Cutting 1,8-naphthoquinodimethane into fragments: lower bounds in the Hubbard model

The molecule is C₁₂H₁₀, with the SMILES [CH2]c1cccc2cccc([CH2])c12. Its 12 carbons, numbered in that order, have one π orbital each, and the 13 bonds are 1–2–…–11, 2–12, 6–12 and 10–12. The Hamiltonian is H = −t Σ hᵢⱼ + U Σ nᵢ↑nᵢ↓, where hᵢⱼ = Σσ (c†ᵢσ cⱼσ + h.c.) hops along a bond. Here t = 1 and U = 2, so energies are in units of t.

We bound E₀, the lowest energy of this finite lattice model with 12 π electrons, using interacting pieces of at most six atoms.

Bounds are rounded outwards (lower ones down, upper ones up), unless marked “about”. Gaps and percentages come from the printed numbers.

From above, the best determinant found, with Sᶻ = 1, gives −9.811 and a Lanczos vector of spin 1 over 853,776 determinants gives E₀ ≤ −10.424, with a hopping energy of −14.5. For a lower bound, put xᵢ = nᵢ − 1 and qᵢ = xᵢ²/2. Since Σxᵢ = 0, the on-site terms equal 2Σqᵢ. If H is cut into pieces, E₀ is at least the sum of their lowest eigenvalues, each taken over all electron numbers N and spins S (Anderson's bound).

Start with the bonds. Each term is shared equally among those of the 13 pieces that contain it. Like pieces share a row.

piece | how many | N, S | energy ≥
−h₁₂ + 2q₁ + (2/3)q₂ | 2 | 2, 0 | −1.4416
−h₂₃ + (2/3)q₂ + q₃ | 4 | 2, 0 | −1.6263
−h₂,₁₂ + (2/3)(q₂ + q₁₂) | 3 | 2, 0 | −1.6943
−h₃₄ + q₃ + q₄ | 4 | 2, 0 | −1.5616

So E₀ ≥ −2×1.4416 − 4×1.6263 − 3×1.6943 − 4×1.5616 = −20.7177. The pieces' ground states disagree: ⟨q₂⟩ is 0.171 in {1, 2} but 0.209 in {2, 12} (the symmetry-averaged trial state has 0.192). Moving a little of a term to the piece where it contributes the higher energy raises the sum.

The next table tunes the shares, then adds a free-electron piece that spans the whole graph (its minimum is −Σ|one-electron levels|), and then lets overlapping pieces trade terms Sᵢ·Sⱼ, xᵢxⱼ and longer hops that cancel in the sum. A piece that lies inside a larger one is dropped. A linking piece is a bond that those rings miss, with its neighbours if that makes at most six.

pieces | how many | atoms in each | equal | tuned | free piece | trades | gap/hopping energy | seconds
bonds | 13 | 2 | −20.718 | −20.684 | −13.936 | −13.936 | 24% | 1.1
stars (an atom and its neighbours) | 10 | 3–4 | −12.828 | −11.757 | −11.724 | −11.615 | 8.2% | 2.1
connected triples | 18 | 3 | −14.250 | −13.465 | −12.371 | −12.314 | 13% | 3.0
hexagons with linking pieces | 4 | 4–6 | −12.336 | −11.692 | −11.428 | −11.267 | 5.8% | 3.7
connected sets of four | 28 | 4 | −14.555 | −11.530 | −11.516 | −11.184 | 5.2% | 9.4
bonds with all their neighbours | 11 | 4–6 | −12.927 | −11.400 | −11.386 | −10.893 | 3.2% | 19

For the bonds with all their neighbours, the three steps remove 61%, 1% and 20% of the equal shares' gap. The connected sets of four end above the hexagons with linking pieces, although the latter have up to six atoms. Without the free piece, the tuned bonds do worse than simply dropping U, which gives about −15.26.

Here is a whole certificate on the hexagons with linking pieces, with the shares from the column “trades” rounded. Copies are images under the symmetry (1↔11, 2↔10, 3↔9, 4↔8, 5↔7). A piece's slack is its mean in the symmetry-averaged trial state less its bound.

piece | copies | N, S | energy ≥ | slack
−0.81h₁₂ − 0.5h₂₃ − 0.48h₂,₁₂ + 2q₁ + 1.95q₂ + 0.05q₃ + 0.3q₁₂ + 0.01x₂x₃ + 0.22x₂x₁₂ + 0.02x₃x₁₂ + 0.27S₂·S₃ + 0.29S₂·S₁₂ + 0.32S₃·S₁₂ | 2 | 4, 0 | −1.478 | 0.123
−0.32h₂₃ − 0.08h₂₅ − 0.16h₂,₁₂ − (h₃₄ + h₄₅) − 0.15h₃₆ − 0.51h₅₆ − 0.19h₆,₁₂ + 0.05q₂ + 1.95q₃ + 2(q₄ + q₅) + q₆ + 0.7q₁₂ − 0.01x₂x₃ − 0.22x₂x₁₂ − 0.02x₃x₁₂ − 0.27S₂·S₃ − 0.29S₂·S₁₂ − 0.32S₃·S₁₂ | 2 | 6, 0 | −2.387 | 0.208
−0.19(h₁₂ + h₁₀,₁₁) − 0.18(h₂₃ + h₉,₁₀) + 0.08(h₂₅ + h₇,₁₀) − 0.36(h₂,₁₂ + h₁₀,₁₂) + 0.15(h₃₆ + h₆₉) − 0.49(h₅₆ + h₆₇) − 0.62h₆,₁₂ | 1 | free | −3.550 | 0.193

So E₀ ≥ −2×1.478 − 2×2.387 − 3.550 = −11.280. The slacks of all copies add up to 0.855, which is this certificate's gap up to rounding, and 49% of that lies in the piece on {2, 3, 4, 5, 6, 12} and its image. The best entry in the table of all the cuts gives −10.893 ≤ E₀ ≤ −10.424.